Quantum Max Cut on a centred wheel with 8 spokes, with weights

On 9 qubits, hᵢⱼ = (1 − SWAPᵢⱼ)/2 projects on a singlet. Bound the top eigenvalue λ of Σ w hᵢⱼ over the 16 edges:
w = 3 on 2–9, 4–9, 6–9, 8–9
w = 2 on 1–2, 1–8, 1–9, 2–3, 3–4, 3–9, 4–5, 5–6, 5–9, 6–7, 7–8, 7–9

Bounds are rounded outwards (lower ones down, upper ones up). Percentages come from the printed bounds, and the share of λ that the matching achieves is rounded down.

Any state's score bounds λ from below. A maximum cut, {1,3,5,7,9} | {2,4,6,8}, misses 1–9, 3–9, 5–9, 7–9, and scores 28/2 as a product state. Singlets on the matching 1–2, 4–5, 6–9, 7–8 leave 1/4 on the other edges, and score 9 + 27/4 = 15.75.

From above, a star of d edges has Σh ≤ (d+1)/2, so the positive parts of 2⟨h⟩ − 1 form a fractional matching. Its dual, yᵢ + yⱼ ≥ w with y = 3/2 on {2,4,6,8,9} and 1/2 on {1,3,5,7}, gives λ ≤ (36 + 9.5)/2 = 22.75.

Squares of Hermitian operators are nonnegative, and expand by h² = h and {hᵢⱼ, hᵢₖ} = (hᵢⱼ + hᵢₖ − hⱼₖ)/2. Images are under the 8 symmetries generated by (2 8)(3 7)(4 6) and (1 3)(4 8)(5 7).
  (8 − 4(h₁₂ + h₂₃) − 5h₂₉)² = 64 − 30(h₁₂ + h₂₃) − 35h₂₉ − 8h₁₃ − 10(h₁₉ + h₃₉), weight 6, 4 images
  (5 − 2(h₂₉ + h₄₉ + h₆₉ + h₈₉))² = 25 − 10(h₂₉ + h₄₉ + h₆₉ + h₈₉) − 2(h₂₄ + h₂₆ + h₂₈ + h₄₆ + h₄₈ + h₆₈), weight 3
  (3 − 2(h₁₂ + h₁₉ + h₂₉))² = 9 − 6(h₁₂ + h₁₉ + h₂₉), weight 10, 8 images
The weighted sum is ≥ 0, with constant 4×6×64 + 3×25 + 8×10×9 = 2331. Dropping non-edges, each coefficient of −h should reach 120w:
  8 edges like 1–2: 6×30 + 10×6 = 240
  1–9, 3–9, 5–9, 7–9: 2×6×10 + 2×10×6 = 240
  2–9, 4–9, 6–9, 8–9: 6×35 + 3×10 + 2×10×6 = 360
So λ ≤ 2331/120 = 19.425.

Diagonalization certifies 18.34334 ≤ λ ≤ 18.34335. Measured from the lower end, the stars are 24% off and these squares 5.9%. At level k of a hierarchy, a semidefinite program finds the best sum of squares of degree-k polynomials in Paulis or swaps:
  Pauli level 1 (8 moments): λ ≤ 24.2501, 32% off
  swap level 1 (67 moments): λ ≤ 18.6143, 1.5% off
  Pauli level 2 (67 moments, 0.1 s): λ ≤ 18.4278, 0.46% off
  swap level 1 plus products of two edges (197 moments, 0.3 s): λ ≤ 18.34335, <0.001% off

Uncertified ⟨h⟩ at swap level 1 (in brackets, the top eigenstate), for one edge of each symmetry class: 0.67 (0.66) on 1–2, 0.15 (0.12) on 1–9, 0.56 (0.58) on 2–9. The relaxation puts 12.065 on the 36 pairs within {1…9}, where a total spin ≥ 1/2 allows (9 − 1)(9 + 3)/8 = 12. That constraint alone gives 18.5941, closing 7% of the gap.

Total spin 9/2 scores 0. For each lower total spin S, the top eigenvalue, and its bound from swap level 1 with ⟨hS²⟩ = S(S+1)⟨h⟩ imposed:
  S = 7/2, irrep [8,1], dimension 9 − 1 = 8: x/2 ≈ 11.342, where x² − 33x + 234 = 0; bound 11.343
  S = 5/2, irrep [7,2], dimension 36 − 9 = 27: 14.225; bound 14.437
  S = 3/2, irrep [6,3], dimension 84 − 36 = 48: 16.743; bound 17.156
  S = 1/2, irrep [5,4], dimension 126 − 84 = 42: 18.343; bound 18.594
Only S = 1/2 has a bound reaching λ.

By the printed squares alone, the matching achieves 15.75/19.425 ≥ 81.0% of λ.